Bounds on the spread of a 5a₁ hole in H₃CNa

H₃CNa has C–Na in that order along the threefold axis z, and one H in the yz plane. It has C–H = 1.10 Å, C–Na = 2.32 Å and ∠HCNa = 111°. Ĥ is the Coulomb Hamiltonian of 8 electrons (12 more are frozen) in 8 orbitals: 5a₁² 2e⁴ 6a₁² of Hartree–Fock (RHF) in cc-pVDZ, and the span of their 4 most occupied MP2 natural virtuals. Its rounded integrals define a finite-basis problem, not the continuum one. Energies are in eV, with totals counted from E(RHF) = −201.417 Eh. The Fock levels are 5a₁ −22.06 (53% on C), 2e −12.16 (53% on C), 6a₁ −6.71 (77% on C), 7a₁ 11.12, 3e 18.11 (52% on H) and 8a₁ 19.15 (50% on H). Percentages are uncertified weights of orbitals on sets of like atoms and, below, of vectors in excitations i → a of the RHF determinant (only the largest are listed).

ψ is the lowest of 924 ¹A′ states (in Cs). An electron is suddenly removed from 5a₁. Bound the probability F(t) that the ion is left less than t above ψ, from k Lanczos steps on the normalized hole state. Their diagonal and off-diagonal elements a_k and b_k are fixed by its first 2k energy moments (ψ comes from an untimed, verified diagonalization). Bounds are rounded outwards. Widths are taken from the printed bounds; other table entries, intermediate steps and diagnostics use unrounded values.

The 5a₁ spin orbital has occupation 0.9912, and its hole spreads over 1204 ²A′ states with mean a₁ = 22.462, against Koopmans' 22.06. The variance, b₁² = 6.459², is 35% 5a₁ 6a₁ → 7a₁, 30% 5a₁ 2e → 3e and 12% 5a₁² → 8a₁. By Cantelli, F(14) ≤ 6.459²/(6.459² + 8.462²) ≈ 0.369 and F(38) ≥ 15.538²/(6.459² + 15.538²) ≈ 0.852.

With a₂ = 43.736 and b₂ = 12.765, the orthonormal polynomials at t = 26 are p₁ = 3.538/6.459 = 0.5478 and p₂ = (−17.736×0.5478 − 6.459)/12.765 = −1.2671. So a line at 26 can hold at most 1/(1 + 0.5478² + 1.2671²) ≈ 0.345. It does so when the Lanczos matrix is extended to 3×3 with the diagonal element 26 − 12.765×0.5478/(−1.2671) ≈ 31.5, which gives the rounded weights 0.6235 at 18.9, 0.3442 at 26 and 0.0323 at 52.8. By the Chebyshev–Markov–Stieltjes inequalities, its weight below t, without and with that line, encloses the true one: F(26) is in [0.623, 0.968]. No gap is needed.

The chain goes on with (a, b) = (52.0, 21.3), (62.9, 23.9), …, and 32 steps take 36 ms. The table bounds F(t), and its last row the most that any cell of a fine partition of the energy axis can hold:
t | k = 1 | k = 2 | k = 4 | k = 8 | k = 16 | k = 32
14 | [0, 0.369] | [0, 0.109] | [0, 0.020] | [0, 0.009] | [0, 0.001] | [0, 0.001]
18 | [0, 0.678] | [0, 0.442] | [0, 0.226] | [0, 0.139] | [0, 0.063] | [0.028, 0.029]
20 | [0, 0.874] | [0, 0.843] | [0, 0.838] | [0.002, 0.823] | [0.040, 0.786] | [0.770, 0.771]
22 | [0, 0.995] | [0.088, 0.957] | [0.387, 0.908] | [0.544, 0.873] | [0.702, 0.824] | [0.770, 0.772]
24 | [0.053, 1] | [0.414, 0.964] | [0.643, 0.925] | [0.714, 0.895] | [0.764, 0.863] | [0.774, 0.776]
26 | [0.230, 1] | [0.623, 0.968] | [0.737, 0.941] | [0.769, 0.921] | [0.799, 0.900] | [0.874, 0.875]
30 | [0.576, 1] | [0.792, 0.976] | [0.816, 0.966] | [0.834, 0.958] | [0.873, 0.932] | [0.883, 0.927]
38 | [0.852, 1] | [0.886, 0.994] | [0.907, 0.986] | [0.929, 0.976] | [0.949, 0.967] | [0.959, 0.964]
any one line | ≤ 1 | ≤ 0.95 | ≤ 0.87 | ≤ 0.83 | ≤ 0.75 | ≤ 0.75

Diagonalization (uncertified) finds the main lines 0.029 at 17.45 (81% 6a₁² → 7a₁), 0.74 at 19.93 (72% 5a₁ hole), 0.099 at 24.55 (41% 2e 6a₁ → 3e) and 0.033 at 29.70 (31% 2e 6a₁ → 3e). The widest interval left, at t = 30, is 0.30 eV from the line at 29.70. By k = 32, at least 25% of the 5a₁ hole is provably outside its strongest line.

For each hole, the same bounds on F at a window's two ends bound the weight in it:
hole | occupation | a₁ | b₁ | k | heaviest Ritz line | window | weight in it
5a₁ | 0.991 | 22.46 | 6.46 | 32 | 0.742 at 19.93 | 18 to 22 | [0.741, 0.744]
2e | 0.988 | 12.70 | 5.67 | 32 | 0.930 at 11.28 | 9 to 13 | [0.929, 0.930]
6a₁ | 0.978 | 7.31 | 5.67 | 32 | 0.933 at 5.96 | 4 to 8 | [0.932, 0.933]